LiH³⁺ at a bond length of 1.5, lowest π state: bounding the electron's mean position along the axis from both sides by a moment bootstrap

An electron moves around two fixed nuclei on the z axis: A, of charge 3, at z = −0.75, and B, of charge 1, at z = 0.75. Its distances are a from A and b from B. E is the lowest level with angular momentum 1 about the z axis. In atomic units, without the constant Coulomb energy between A and B,
  H = −∇²/2 + V, with V = −3/a − 1/b.
Take it as known from a trial state that E ≤ −1.66462. The trial state's other means are not bounds, however. The task is to bound the electron's mean position along the axis in the exact state, without a basis set.

The configurations are |a − b| ≤ 1.5 ≤ a + b. Let c = (a² + b² − 2.25)/(2ab), the cosine of the angle between the directions to A and B. The lowest state is unique and has no nodes beyond those that its symmetry forces, so it is χ times a function of a and b, where χ = x + iy. As ∇²χ = 0, ∇²(χf) = χΔf, where Δf = ∇²f + 2∇χ·∇f/χ. Then
  |∇a|² = 1, |∇b|² = 1, ∇a·∇b = c, Δa = 4/a, Δb = 4/b.
The quantity to bound is the mean of O = a²/3 − b²/3. In the trial state, which comes from a large variational calculation, this mean is about −0.524 (computed).

Let ψ be the lowest state, ⟨X⟩ the mean of X with weight |ψ|², and g = ∇ ln(ψ/χ). For any function f, ⟨f(H − E)⟩ = 0, which after integrating by parts reads
  ⟨f|g|²/2 + f(V − E) − Δf/4⟩ = 0.
For any vector field Y, integrating by parts gives
  ⟨Y·g + div Y/2⟩ = 0,
where div includes the weight |χ|², so that div(h∇v) = ∇h·∇v + hΔv. Here Y and ∇f must stay bounded near the charges, have no jumps, and grow at most like a power, so that no boundary term is left. The bootstrap keeps a few of these identities, forgets that they come from a wave function, and allows any probability distribution of the configuration and of g that satisfies them. The bound is the most extreme mean of any allowed distribution. An identity that this distribution already satisfies can't improve it alone. One that it violates may not either, if other distributions tie with it. To prove a bound, add the identities with multipliers, so that f and Y become sums. Completing the square in g gives
  ⟨f(V − E) − Δf/4 + div Y/2 − |Y|²/(2f)⟩ ≤ 0, provided that f ≥ 0.
As f ≥ 0, this stays true with E raised to −1.66462. Call the function in these brackets U. Then if O + U ≥ C everywhere, ⟨O⟩ ≥ C, and if O − U ≤ C everywhere, ⟨O⟩ ≤ C. “Proved” means that this was verified rigorously for all configurations by Bernstein subdivision. Proved bounds are rounded outwards. Limits are for ε → 0⁺, and a vanishing probability can still add to a mean that is large there. The distributions are rounded, so they meet even the kept identities only to within about 3% of their terms.

Each round scans a list of 27 simple identities (26 for the upper bound) for single additions, taking each f with its matching Y. It also looks for groups, by adding all the identities up to some degree and, if they gain, dropping the least useful in turn. It sets aside additions that gain too little, are numerically doubtful, or would bring more than 6 new identities or 14 in all. Of the rest it keeps the one with the largest estimate of ln(old gap/new gap)/(n + 1), even if another has a better bound. Here n is the number of identities added, and the gap is to the trial state's mean of O. Any other additions shown are picked afterwards, and only if their bounds are worse and don't nearly tie. The tests on the distributions also come afterwards, and play no part in the choice.

First the lower bound. Start with (1), (2) and (3):
  (1) f = 1: ⟨|g|²⟩/2 − 3⟨1/a⟩ − ⟨1/b⟩ − E = 0.
  (2) Y = ∇a: ⟨∇a·g⟩ + 2⟨1/a⟩ = 0.
  (3) Y = ∇b: ⟨∇b·g⟩ + 2⟨1/b⟩ = 0.
No bound is found with these alone, so the search first adds (4) and (5):
  (4) f = b: ⟨b|g|²⟩/2 − ⟨1/b⟩ − 1 − 3⟨b/a⟩ − E⟨b⟩ = 0.
  (5) Y = b∇a: ⟨b∇a·g⟩ + 2⟨b/a⟩ + ⟨c⟩/2 = 0.
With f = 1.13 + 4.75b and Y = (0.4 + 8b)∇a + 3.9∇b, ⟨O⟩ ≥ −1.03 is proved.
The allowed distribution with the smallest ⟨O⟩ is about this one (computed), which no wave function has:
  probability 0.54 at a = 1.34, b = 2.84 (on the axis, on the side of A), with g = −1.58∇a − 0.27∇b
  probability 0.46 at a = 1.25, b = 0.94 (on the side of B), with g = −1.42∇a − 0.697∇b
  probability 0.065ε at a = ε, b = 1.5 + ε (at A), with g = −1.5∇a − 0.472∇b

Round 1. Some of the candidate identities, tested on this distribution with E = −1.66462:
  (6) Y = a∇b: ⟨a∇b·g⟩ + 2⟨a/b⟩ + ⟨c⟩/2 = 0.
    Here the left side is −1.81 + 1.73 + 0.29 ≈ 0.21.
  (7) Y = b∇b: ⟨b∇b·g⟩ + 5/2 = 0.
    Here the left side is −3.19 + 2.50 ≈ −0.69.
  (8) Y = a∇a: ⟨a∇a·g⟩ + 5/2 = 0.
    Here the left side is −2.19 + 2.50 ≈ 0.31.
Adding identities to those kept so far would give (computed):
  (6): ⟨O⟩ ≥ −0.95
  (7): ⟨O⟩ ≥ −0.88
  (8): ⟨O⟩ ≥ −0.98
Keep (7). With f = 2.72 + 2.8b and Y = (3 + 5b)∇a + (3.3 − 0.5b)∇b, ⟨O⟩ ≥ −0.89 is proved.
The allowed distribution with the smallest ⟨O⟩ is about this one (computed), which no wave function has:
  probability 0.835 at a = 1.05, b = 1.7 (on the side of A), with g = −1.54∇a − 0.33∇b
  probability 0.12 at a = 3, b = 4.5 (on the axis, on the side of A), with g = −1.66∇a − 0.069∇b
  probability 0.045 at a = 2.05, b = 0.55 (on the axis, on the side of B), with g = −1.35∇a − 0.71∇b

Round 2. Some of the candidate identities, tested on this distribution with E = −1.66462:
  (8) as above.
    Here the left side is −2.30 + 2.50 ≈ 0.20.
  (9) f = a²b: ⟨a²b|g|²⟩/2 − ⟨a²/b⟩ − 5⟨b⟩/2 − ⟨a²⟩ − 3⟨ab⟩ − ⟨ac⟩ − E⟨a²b⟩ = 0.
    Here the left side is 9.8 − 1.1 − 5.0 − 2.2 − 9.5 − 0.9 + 10.9 ≈ 2.0.
  (10) Y = a²b∇b: ⟨a²b∇b·g⟩ + 5⟨a²⟩/2 + ⟨abc⟩ = 0.
    Here the left side is −10.3 + 5.5 + 2.4 ≈ −2.4.
  (11) Y = a²b∇a: ⟨a²b∇a·g⟩ + 3⟨ab⟩ + ⟨a²c⟩/2 = 0.
    Here the left side is −11.3 + 9.5 + 0.9 ≈ −0.9.
  (6) as above.
    Here the left side is −1.76 + 1.53 + 0.29 ≈ 0.06.
Adding identities to those kept so far would give (computed):
  (8): ⟨O⟩ ≥ −0.85
  (9), (10) and (11): ⟨O⟩ ≥ −0.69
  (6): ⟨O⟩ ≥ −0.87
Keep (9), (10) and (11). Leaving one of them out would give, for example (computed):
  (9) and (10) alone: ⟨O⟩ ≥ −0.87
  (9) and (11) alone: no gain (meaning under about 1% of what is left to gain)
With f = 1.236 + 1.65b + 0.004a²b and Y = (1.1 + 3b + 0.15a²b)∇a + (1.84 − 0.3b − 0.15a²b)∇b, ⟨O⟩ ≥ −0.691 is proved.
The allowed distribution with the smallest ⟨O⟩ is about this one (computed), which no wave function has:
  probability 0.579 at a = 1.3, b = 1.8 (on the side of A), with g = −1.65∇a − 0.2∇b
  probability 0.21 at a = 1.76, b = 3.13 (on the side of A), with g = −1.85∇a + 0.086∇b
  probability 0.17 at a = 1.76, b = 0.96 (on the side of B), with g = −1.56∇a − 0.39∇b
  probability 0.038 at a = 0.185, b = 1.315 (between A and B, on the side of A), with g = −1.48∇a − 0.42∇b
  probability 0.003 at a = 7.7, b = 7.9 (on the side of A), with g = −5.89∇a + 4.38∇b

Round 3. Some of the candidate identities, tested on this distribution with E = −1.66462:
  (12) f = a: ⟨a|g|²⟩/2 − ⟨1/a⟩ − 3 − ⟨a/b⟩ − E⟨a⟩ = 0.
    Here the left side is 2.28 − 0.87 − 3.00 − 0.86 + 2.42 ≈ −0.03.
  (6) as above.
    Here the left side is −1.88 + 1.71 + 0.29 ≈ 0.12.
  (8) as above.
    Here the left side is −2.55 + 2.50 ≈ −0.05.
  (13) Y = ab∇b: ⟨ab∇b·g⟩ + 5⟨a⟩/2 + ⟨bc⟩/2 = 0.
    Here the left side is −4.11 + 3.63 + 0.65 ≈ 0.17.
  (14) Y = a²∇a: ⟨a²∇a·g⟩ + 3⟨a⟩ = 0.
    Here the left side is −4.09 + 4.35 ≈ 0.26.
Adding identities to those kept so far would give (computed):
  (6), (8) and (12): ⟨O⟩ ≥ −0.591
  (6): ⟨O⟩ ≥ −0.662
  (13): ⟨O⟩ ≥ −0.680
  (14): ⟨O⟩ ≥ −0.678
Keep (6), (8) and (12). Leaving one of them out would give, for example (computed):
  (6) and (12) alone: ⟨O⟩ ≥ −0.662
  (8) and (12) alone: ⟨O⟩ ≥ −0.610
With f = 7.88 − 2.16a + 2.25b + 0.038a²b and Y = (10.3 − 3.4a + 3.8b + 0.2a²b)∇a + (3.04 + 0.6a − 0.44b − 0.15a²b)∇b, ⟨O⟩ ≥ −0.595 is proved.
The allowed distribution with the smallest ⟨O⟩ is about this one (computed), which no wave function has:
  probability 0.41 at a = 0.83, b = 1.68 (on the side of A), with g = −1.42∇a − 0.26∇b
  probability 0.17 at a = 1.37, b = 1.13 (on the side of B), with g = −1.37∇a − 0.4∇b
  probability 0.15 at a = 2.2, b = 1.5 (on the side of B), with g = −1.47∇a − 0.39∇b
  probability 0.14 at a = 2.6, b = 3.03 (on the side of A), with g = −1.73∇a − 0.02∇b
  probability 0.13 at a = 1.9, b = 3.4 (on the axis, on the side of A), with g = −1.62∇a − 0.071∇b

Round 4. Some of the candidate identities, tested on this distribution with E = −1.66462:
  (15) f = ab: ⟨ab|g|²⟩/2 − ⟨a/b⟩ − ⟨b/a⟩ − ⟨a⟩ − 3⟨b⟩ − ⟨c⟩/2 − E⟨ab⟩ = 0.
    Here the left side is 4.67 − 0.82 − 1.47 − 1.51 − 5.92 − 0.30 + 5.45 ≈ 0.10.
  (16) Y = ab∇a: ⟨ab∇a·g⟩ + 5⟨b⟩/2 + ⟨ac⟩/2 = 0.
    Here the left side is −5.49 + 4.93 + 0.51 ≈ −0.05.
  (13) as above.
    Here the left side is −4.55 + 3.79 + 0.67 ≈ −0.09.
  (17) Y = a²∇b: ⟨a²∇b·g⟩ + 2⟨a²/b⟩ + ⟨ac⟩ = 0.
    Here the left side is −3.81 + 2.77 + 1.03 ≈ −0.01.
  (18) Y = b²∇a: ⟨b²∇a·g⟩ + 2⟨b²/a⟩ + ⟨bc⟩ = 0.
    Here the left side is −7.48 + 5.98 + 1.34 ≈ −0.16.
Adding identities to those kept so far would give (computed):
  (13), (15) and (16): ⟨O⟩ ≥ −0.577
  (17): no gain
  (16): ⟨O⟩ ≥ −0.588
  (13): ⟨O⟩ ≥ −0.579
  (18): ⟨O⟩ ≥ −0.571
Keep (18). With f = 9.137 − 1.95a + 2.51b + 0.006a²b and Y = (11.53 − 3a + 4.9b − 0.17b² + 0.1a²b)∇a + (3.77 + 0.6a − 0.63b − 0.09a²b)∇b, ⟨O⟩ ≥ −0.573 is proved.

Now the upper bound. Start with (1), (2) and (3).
No bound is found with these alone, so the search first adds (6) and (12).
With f = 3.9 + 1.5a and Y = 8∇a + (0.08 + 2a)∇b, ⟨O⟩ ≤ 0.16 is proved.
The allowed distribution with the largest ⟨O⟩ is about this one (computed), which no wave function has:
  probability 0.77 at a = 1, b = 1.66 (on the side of A), with g = −1.48∇a − 0.39∇b
  probability 0.23 at a = 3.3, b = 1.8 (on the axis, on the side of B), with g = −0.904∇a − 0.755∇b
  probability 0.0055ε at a = 1.5 + ε, b = ε (at B), with g = −1.3∇a − 0.501∇b

Round 1. Some of the candidate identities, tested on this distribution with E = −1.66462:
  (7) as above.
    Here the left side is −2.04 + 2.50 ≈ 0.46.
  (8) as above.
    Here the left side is −2.53 + 2.50 ≈ −0.03.
  (19) f = a²: ⟨a²|g|²⟩/2 − 5/2 − ⟨a²/b⟩ − 3⟨a⟩ − E⟨a²⟩ = 0.
    Here the left side is 4.55 − 2.50 − 1.87 − 4.59 + 5.45 ≈ 1.04.
  (14) as above.
    Here the left side is −5.43 + 4.59 ≈ −0.84.
  (17) as above.
    Here the left side is −4.97 + 3.74 + 1.11 ≈ −0.12.
  (5) as above.
    Here the left side is −2.80 + 2.81 + 0.29 ≈ 0.30.
  (4) as above.
    Here the left side is 2.40 − 0.60 − 1.00 − 4.21 + 2.82 ≈ −0.59.
Adding identities to those kept so far would give (computed):
  (7): ⟨O⟩ ≤ 0.06
  (8): ⟨O⟩ ≤ 0.09
  (14), (17) and (19): ⟨O⟩ ≤ −0.28
  (5): ⟨O⟩ ≤ 0.03
  (4), (5) and (7): ⟨O⟩ ≤ 0.01
Keep (14), (17) and (19). Leaving one of them out would give, for example (computed):
  (14) and (19) alone: ⟨O⟩ ≤ −0.14
With f = 7.15 − 0.32a + 0.62a² and Y = (10.6 + 0.1a²)∇a + (0.97 + a + 0.7a²)∇b, ⟨O⟩ ≤ −0.27 is proved.
The allowed distribution with the largest ⟨O⟩ is about this one (computed), which no wave function has:
  probability 0.573 at a = 1.11, b = 1.85 (on the side of A), with g = −1.42∇a − 0.39∇b
  probability 0.34 at a = 2.38, b = 2.04 (on the side of B), with g = −1.13∇a − 0.739∇b
  probability 0.054 at a = 0.8, b = 0.7 (between A and B, on the side of B), with g = −1.46∇a − 0.3∇b
  probability 0.033 at a = 0.35, b = 1.85 (on the axis, on the side of A), with g = −1.49∇a − 0.2∇b
  probability 0.048ε at a = 1.5 + ε, b = ε (at B), with g = −1.34∇a − 0.502∇b

Round 2. Some of the candidate identities, tested on this distribution with E = −1.66462:
  (5) as above.
    Here the left side is −3.08 + 2.94 + 0.29 ≈ 0.15.
  (8) as above.
    Here the left side is −2.50 + 2.50 ≈ 0.00.
Adding identities to those kept so far would give (computed):
  (5): ⟨O⟩ ≤ −0.372
  (8): no gain
Keep (5). With f = 5.169 + 0.33a + 0.136a² and Y = (6.27 + 1.1b − 0.2a²)∇a + (1.8 + 0.4a + 0.26a²)∇b, ⟨O⟩ ≤ −0.367 is proved.
The allowed distribution with the largest ⟨O⟩ is about this one (computed), which no wave function has:
  probability 0.681 at a = 1.5, b = 2.12 (on the side of A), with g = −1.37∇a − 0.5∇b
  probability 0.23 at a = 0.9, b = 1.3 (on the side of A), with g = −1.35∇a − 0.425∇b
  probability 0.081 at a = 3.7, b = 2.5 (on the side of B), with g = −0.761∇a − 0.829∇b
  probability 0.008 at a = 0.1, b = 1.4 (between A and B, on the side of A), with g = −1.5∇a − 0.35∇b
  probability 0.087ε at a = 1.5 + ε, b = ε (at B), with g = −0.975∇a − 0.5∇b

Round 3. Some of the candidate identities, tested on this distribution with E = −1.66462:
  (7) as above.
    Here the left side is −2.59 + 2.50 ≈ −0.09.
  (20) f = b²: ⟨b²|g|²⟩/2 − 5/2 − 3⟨b²/a⟩ − ⟨b⟩ − E⟨b²⟩ = 0.
    Here the left side is 5.79 − 2.50 − 8.30 − 1.96 + 6.61 ≈ −0.36.
  (18) as above.
    Here the left side is −6.62 + 5.53 + 1.23 ≈ 0.14.
  (15) as above.
    Here the left side is 4.56 − 0.89 − 1.46 − 1.53 − 5.87 − 0.29 + 5.30 ≈ −0.18.
  (16) as above.
    Here the left side is −5.27 + 4.89 + 0.51 ≈ 0.13.
  (8) as above.
    Here the left side is −2.52 + 2.50 ≈ −0.02.
  (21) Y = b²∇b: ⟨b²∇b·g⟩ + 3⟨b⟩ = 0.
    Here the left side is −5.48 + 5.87 ≈ 0.39.
  (13) as above.
    Here the left side is −4.50 + 3.82 + 0.62 ≈ −0.06.
Adding identities to those kept so far would give (computed):
  (7), (15), (16), (18) and (20): ⟨O⟩ ≤ −0.483
  (8): ⟨O⟩ ≤ −0.376
  (7): ⟨O⟩ ≤ −0.378
  (18), (20) and (21): ⟨O⟩ ≤ −0.394
  (13): no gain
Keep (7), (15), (16), (18) and (20). Leaving one of them out would give, for example (computed):
  (7), (16), (18) and (20) alone: ⟨O⟩ ≤ −0.461
  (7), (15), (18) and (20) alone: ⟨O⟩ ≤ −0.442
With f = 6.061 + 0.515a + 0.307a² + 0.5ab − 0.75b² and Y = (8.228 + 1.43b − 0.115a² + 1.2ab − 1.4b²)∇a + (1.8 + 1.27a − 1.16b + 0.31a²)∇b, ⟨O⟩ ≤ −0.481 is proved.

Together, −0.573 ≤ ⟨O⟩ ≤ −0.481.